The first gap of a non-separable two-dimensional optical lattice, without searching the zone

An atom in the infinite continuum has H = −(∂x² + 0.75∂y²) + V, of period 2π in each coordinate, with

V = −C₁ − 1.5 C₂ − 0.3 C₃
C₁ = cos x
C₂ = cos y
C₃ = cos x cos y

All quantities are dimensionless, and Eₙ(k) is the nth Bloch level. Bound Δ = min E₂(k) − max E₁(k).

Bounds are rounded outwards (lower ones down, upper ones up). Percentages and bounds on Δ come from the printed numbers.

First compare with separable potentials. For factors in [−1, 1], a product falls short of 1 by at most the sum of their shortfalls, and is at most the mean of their squares. Both bounds are exact at the origin:

−1 + cos x + cos y ≤ C₃ ≤ 1/2 + (1/4) cos 2x + (1/4) cos 2y
V ≥ V₋ = −0.15 − cos x − 0.075 cos 2x − 1.5 cos y − 0.075 cos 2y
V ≤ V₊ = 0.3 − 1.3 cos x − 1.8 cos y

Their bands are sums of one-dimensional bands, whose edges are periodic or antiperiodic levels. Leaving out the constants:

axis | V₋: band 1 starts above | V₋: band 2 starts above | V₊: band 1 ends below
x | −0.393 | 0.613 | −0.554
y | −0.828 | 0.462 | −1.027

So E₁ ≤ 0.3 − 0.554 − 1.027 = −1.281 and, exciting along x, E₂ ≥ −0.15 + 0.613 − 0.828 = −0.365. That proves Δ ≥ 0.916.

Next put walls at x, y = ±π. Every Bloch state is allowed by free (Neumann) walls, and every state within hard (Dirichlet) walls obeys any Bloch condition. So at all k, E₂ is at least the second free level N₂, and E₁ at most the first hard level D₁. The box's states separate by parity. Term by term, V ≥ v = −(1×1 + 1.5×1 + 0.3×1) = −2.8.

The factor cosⁿ(x/2) vanishes on the walls, and has ⟨−∂x²⟩ = n²/(8n − 4) and ⟨cos hx⟩ = n!²/[(n − h)!(n + h)!]. The product with n = 2 and 3 has kinetic energy 1/3 + 27/80, and ⟨C₁⟩ = 2/3, ⟨C₂⟩ = 3/4 and ⟨C₃⟩ = 1/2. So D₁ ≤ −1.270.

N₂ is the least of the second all-even free level and the other parities' lowest ones. To see how one is bounded, take the lowest that is odd only in x.

function | kinetic energy t | mean square
f₁ = sin(x/2) | 0.25 | 1/2
f₂ = sin(x/2) cos y | 1 | 1/4
f₃ = sin(3x/2) | 2.25 | 1/2
f₄ = sin(3x/2) cos y | 3 | 1/4
f₅ = sin(x/2) cos 2y | 3.25 | 1/4
f₆ = sin(3x/2) cos 2y | 5.25 | 1/4

C₁f₁ = −(1/2) f₁ + (1/2) f₃
C₂f₁ = f₂
C₃f₁ = −(1/2) f₂ + (1/2) f₄
Vf₁ = 0.5 f₁ − 1.35 f₂ − 0.5 f₃ − 0.15 f₄
C₁f₂ = −(1/2) f₂ + (1/2) f₄
C₂f₂ = (1/2) f₁ + (1/2) f₅
C₃f₂ = −(1/4) f₁ + (1/4) f₃ − (1/4) f₅ + (1/4) f₆
Vf₂ = −0.675 f₁ + 0.5 f₂ − 0.075 f₃ − 0.5 f₄ − 0.675 f₅ − 0.075 f₆

Orthogonal to f₁ and f₂, H ≥ t + v ≥ 2.25 − 2.8 = −0.55. So E = −0.87 is a lower bound if the Schur complement of H − E on f₁ and f₂ is nonnegative. Each other function lowers that by at most the product of its couplings over t + v − E, which leaves 1/2 × [[a, b], [b, c]], with
a = 1.62 − 0.25/0.32 − 0.01125/1.07 ≥ 0.828
c = 1.185 − 0.005625/0.32 − 0.125/1.07 − 0.2278125/1.32 − 0.0028125/3.32 ≥ 0.877
|b| = |−0.675 − 0.0375/0.32 − 0.0375/1.07| ≤ 0.828
As a > 0 and ac ≥ b², this level is at least −0.87. That is no better than the −0.365 from V₋.

In large bases of sines and cosines, Ritz's method and a Schur complement, with V ≥ −2.8 on the omitted functions, give:

walls | first function | its energy | lowest level | second level
free | 1 | 0 | [−1.326, −1.325] | [0.583, 0.584]
free | sin(y/2) | 0.9375 | [0.017, 0.018] | –
free | sin(x/2) | 0.75 | [−0.18145, −0.18144] | –
free | sin(x/2) sin(y/2) | 1.6125 | [1.034, 1.035] | –
hard | cos(x/2) cos(y/2) | −0.8875 | [−1.30256, −1.30255] | –

So N₂ ≥ −0.18145, from the sin(x/2) level, D₁ ≤ −1.30255, and Δ ≥ 1.12110. Conversely, E₂ ≤ −0.18144 at k = (1/2, 0) and E₁ ≥ −1.30256 at (1/2, 1/2), so Δ ≤ 1.12112. Reflected in the walls, a box's states are Bloch states, and here the walls lose nothing within the precision. Smaller bases, with at least one function for each level, fall short of that upper bound on Δ as follows.

kinetic energy up to | free functions | N₂ ≥ | D₁ ≤ | Δ ≥ | relative shortfall | time
1 | 7 | −1.81 | −0.88 | −0.93 | 183% | 8 ms
2.5 | 13 | −0.79 | −1.26 | 0.47 | 58% | 21 ms
5 | 24 | −0.200 | −1.298 | 1.098 | 2.1% | 9 ms
10 | 44 | −0.18147 | −1.30249 | 1.12102 | 0.0089% | 12 ms

Moving one pair of walls to 0 and 2π gives N₂ ≥ −1.306 and D₁ ≤ −0.177 for x; N₂ ≥ −1.323 and D₁ ≤ 0.045 for y. Each of these fails to separate the bands.